The band edge of a layered potential

(a) A particle on the line has H = −d²/dx² + V (ħ²/2m = 1). V is periodic, and each period has layers of widths w = (1/2, 1/4, 1/2) and heights h = (0, 6, 8). Enclose the bottom E₀ of the spectrum.
(b) As in (a), with h = (0, 16, 8).

Bounds are rounded outwards (lower ones down, upper ones up), the free gap is rounded down, and the rank-one test's sum is rounded up. Percentages come from the rounded numbers as printed.

(a) The bottom belongs to a periodic function, and H ≥ V + W′ − W² for any W. The mean of V is μ = (3/2 + 4)/(5/4) = 22/5, an upper bound. With W′ = μ − V, W passes the interfaces at 0, 11/5, 9/5, 0 plus a constant, so centring it gives E₀ ≥ 22/5 − (11/10)² = 319/100 = 3.19.

On one period −d²/dx² ≥ Δ(1 − |1⟩⟨1|), with Δ ≤ 4π²/(Σw)², the free gap, and |1⟩ the normalized constant. By Cauchy–Schwarz, H ≥ E if E < Δ and Σw/(h + Δ − E) ≤ Σw/Δ. Here 64π²/25 > 25 = Δ, and E = 23/6 passes the rank-one test: 3/127 + 3/326 + 3/175 ≤ 0.049968 ≤ 1/20. So E₀ ≥ 23/6 > 3.8333.

For an upper bound let g be periodic with mean zero and g″ = V − μ, so that ∫Vg = −∫g′². At depth t in each layer, the first-order correction is
  g = 1/40 + 6t/5 − 11t²/5: ∫g′² = 31/150, ∫g² = 527/48000
  g = 3/40 − t + 4t²/5: ∫g′² = 49/300, ∫g² = 107/96000
  g = −1/8 − 3t/5 + 9t²/5: ∫g′² = 9/50, ∫g² = 149/16000
In all ∫g′² = 11/20, ∫g² = 137/6400 and ∫(V − μ)g² = −13/1000. So 1 + g gives E₀ ≤ 22/5 + (−11/20 − 13/1000)/(5/4 + 137/6400) < 3.9572.

So 3.8333 ≤ E₀ ≤ 3.9572, a gap of 28% of the depth below V's mean (0.444). Numerically (uncertified) E₀ ≈ 3.95647. On the same scale the lower bounds 3.1900 and 3.8333 miss it by 173% and 28%, and the upper bounds 4.4000 and 3.9572 by 100% and 0.16%.

(b) The mean of V is μ = (4 + 4)/(5/4) = 32/5, an upper bound. With W′ = μ − V, W passes the interfaces at 0, 16/5, 4/5, 0 plus a constant, so centring it gives E₀ ≥ 32/5 − (8/5)² = 96/25 = 3.84.

Here 64π²/25 > 25 = Δ, and E = 5 passes the rank-one test: 1/40 + 1/144 + 1/56 ≤ 0.04981 ≤ 1/20. So E₀ ≥ 5.

At depth t in each layer, the first-order correction is
  g = 3/20 + 6t/5 − 16t²/5: ∫g′² = 38/75, ∫g² = 81/4000
  g = −1/20 − 2t + 24t²/5: ∫g′² = 7/25, ∫g² = 263/24000
  g = −1/4 + 2t/5 + 4t²/5: ∫g′² = 26/75, ∫g² = 41/4000
In all ∫g′² = 17/15, ∫g² = 199/4800 and ∫(V − μ)g² = −1/125. So 1 + g gives E₀ ≤ 32/5 + (−17/15 − 1/125)/(5/4 + 199/4800) < 5.517.

So 5.000 ≤ E₀ ≤ 5.517, a gap of 58% of the depth below V's mean (0.893). Numerically (uncertified) E₀ ≈ 5.5069. On the same scale the lower bounds 3.840 and 5.000 miss it by 187% and 57%, and the upper bounds 6.400 and 5.517 by 100% and 1.1%.